The monomer–dimer gas on a two-dimensional net with coordination 4 and 5

The infinite net has sites A, B, C and D in each cell (r₁,r₂). The bonds are A–A(1,0), A–B, A–B(1,0), A–D(0,−1), B–C, B–C(−1,0), C–D, C–D(−1,0), D–D(1,0) and their translates, where a bare letter means cell 0. Dimers cover bonds, no two sharing a site, with activity z = 1. Bound the pressure p = lim (ln Z)/N per site.

Bounds are rounded outwards (lower ones down, upper ones up). Gaps and percentages come from the printed numbers.

By Heilmann–Lieb the matching polynomial's roots are real, with squares x ≤ 4(5 − 1) = 16. So p is the mean of g(x) = ½ ln(1 + x), whose derivatives alternate in sign. By Godsil, ⟨xᵏ⟩ counts closed walks of length 2k on the tree of self-avoiding paths.

From A or D, the paths of 1, 2, … steps number 5, 18, 58, 188, 602, and the closed walks of 2, 4, … steps 5, 5² + 3×4 + 2×3 = 43, 5³ + 2×5×18 + 3×4² + 2×3² + 58 = 429, then 4595 and 51321.
From B or C, the paths of 1, 2, … steps number 4, 14, 50, 166, 532, and the closed walks of 2, 4, … steps 4, 4² + 2×4 + 2×3 = 30, 4³ + 2×4×14 + 2×4² + 2×3² + 50 = 276, then 2810 and 30358.
With two rings of 3 bonds per cell, the mean first departs from that on the tree of all non-reversing paths at k = 3: 711/2 − 6×2/4 = 705/2.

For k = 0, 1, …, the moments mₖ = ⟨xᵏ⟩ begin 1, 9/2, 73/2, 705/2, 7405/2, 81679/2, 930073/2, 10829023/2. The means of (16 − x)xᵏ begin 23/2, 71/2, 463/2, 3875/2, 36801/2, 376791/2.

A Gauss, Radau or Lobatto rule replaces the spectrum by a few weighted nodes with the same moments up to order K, fixing none, one or both ends of x's range as nodes. The others are the roots of a polynomial that is orthogonal under the weight which vanishes at those ends. The rule integrates a Hermite interpolant of g, whose remainder has one sign, so rules with a node at 0 give lower bounds and the others upper bounds.
K = 1: Lobatto gives (23/32) g(0) + (9/32) g(16), so p ≥ 0.398.
   Gauss gives g(9/2), so p ≤ 0.853.
K = 2: Radau gives (65/146) g(0) + (81/146) g(73/9), so p ≥ 0.612.
   Radau gives (529/594) g(71/23) + (65/594) g(16) ≈ 0.627 + 0.155, so p ≤ 0.782.
K = 3: Lobatto gives (701/1852) g(0) + 0.5743 g(463/71) + (127/2692) g(16) ≈ 0 + 0.579 + 0.067, so p ≥ 0.646.
   Gauss, from the roots of 65x² − 753x + 1016, gives 0.6526 g(1.559) + 0.3474 g(10.03) ≈ 0.307 + 0.417, so p ≤ 0.724.
K = 4: Radau, from the roots of 254x² − 3795x + 10885, gives 0.28282 g(0) + 0.47774 g(3.871) + 0.23944 g(11.07) ≈ 0 + 0.378 + 0.298, so p ≥ 0.676.
   Radau, from the roots of 1402x² − 14063x + 15189, gives 0.5877 g(1.231) + 0.3916 g(8.799) + 0.02065 g(16) ≈ 0.236 + 0.447 + 0.029, so p ≤ 0.712.
K = 5: Lobatto, from the roots of 30378x² − 409373x + 1011619, gives 0.25537 g(0) + 0.45407 g(3.260) + 0.28167 g(10.22) + 0.0088907 g(16) ≈ 0 + 0.329 + 0.340 + 0.013, so p ≥ 0.682.
   Gauss, from the roots of 12314x³ − 224725x² + 999691x − 636832, gives 0.4657 g(0.7622) + 0.35703 g(5.8116) + 0.1773 g(11.68) ≈ 0.132 + 0.343 + 0.225, so p ≤ 0.700.
K = 6: Radau, from the roots of 318416x³ − 6870162x² + 41675689x − 61859063, gives 0.2075 g(0) + 0.3815 g(2.202) + 0.27327 g(7.3171) + 0.1377 g(12.06) ≈ 0 + 0.2220 + 0.2894 + 0.1769, so p ≥ 0.6883.
   Radau, from the roots of 4133384x³ − 69585894x² + 276917207x − 150422425, gives 0.4297 g(0.6432) + 0.3540 g(5.102) + 0.21255 g(11.090) + 0.003780 g(16) ≈ 0.1067 + 0.3201 + 0.2649 + 0.0054, so p ≤ 0.6971.

Gaps are relative to the last row's midpoint, p ≈ 0.692, and some odd K are skipped.
K | p ≥ | p ≤ | gap/p
6 | 0.6883 | 0.6971 | 1.3%
7 | 0.6895 | 0.6941 | 0.66%
8 | 0.6910 | 0.6934 | 0.35%
10 | 0.69181 | 0.69246 | 0.094%
12 | 0.69201 | 0.69221 | 0.029%
14 | 0.692075 | 0.692129 | 0.0078%
These rules and 14 exact moments took 2 s. The Mayer series begins 9/4 − 73/8 + 235/4 − 7405/16 ≈ −410.9, with growing terms. Over a range of z, K = 8 gives:
z | p ≥ | p ≤
1/4 | 0.321545 | 0.321568
1/2 | 0.48675 | 0.48709
1 | 0.6910 | 0.6934
2 | 0.9271 | 0.9369
4 | 1.185 | 1.213
10 | 1.548 | 1.617

The covered share of the sites is ρ = ⟨zx/(1 + zx)⟩. Its derivatives in x alternate too, and the rules without the top node are Padé approximants. These are the first few.
ρ ≤ 9z/(2 + 9z) ≤ 0.8182
ρ ≥ 81z/(18 + 146z) ≥ 0.4939
ρ ≤ (585z + 2032z²)/(130 + 1506z + 2032z²) ≤ 0.7135
ρ ≥ (2286z + 15613z²)/(508 + 7590z + 21770z²) ≥ 0.5992
ρ ≤ (110826z + 1123603z² + 1273664z³)/(24628 + 449450z + 1999382z² + 1273664z³) ≤ 0.6694
K = 14 gives 0.64448 ≤ ρ ≤ 0.64491. The Bethe approximation, which ignores rings, gives p ≈ 0.6938, and that lies 0.24% of p above the upper bound.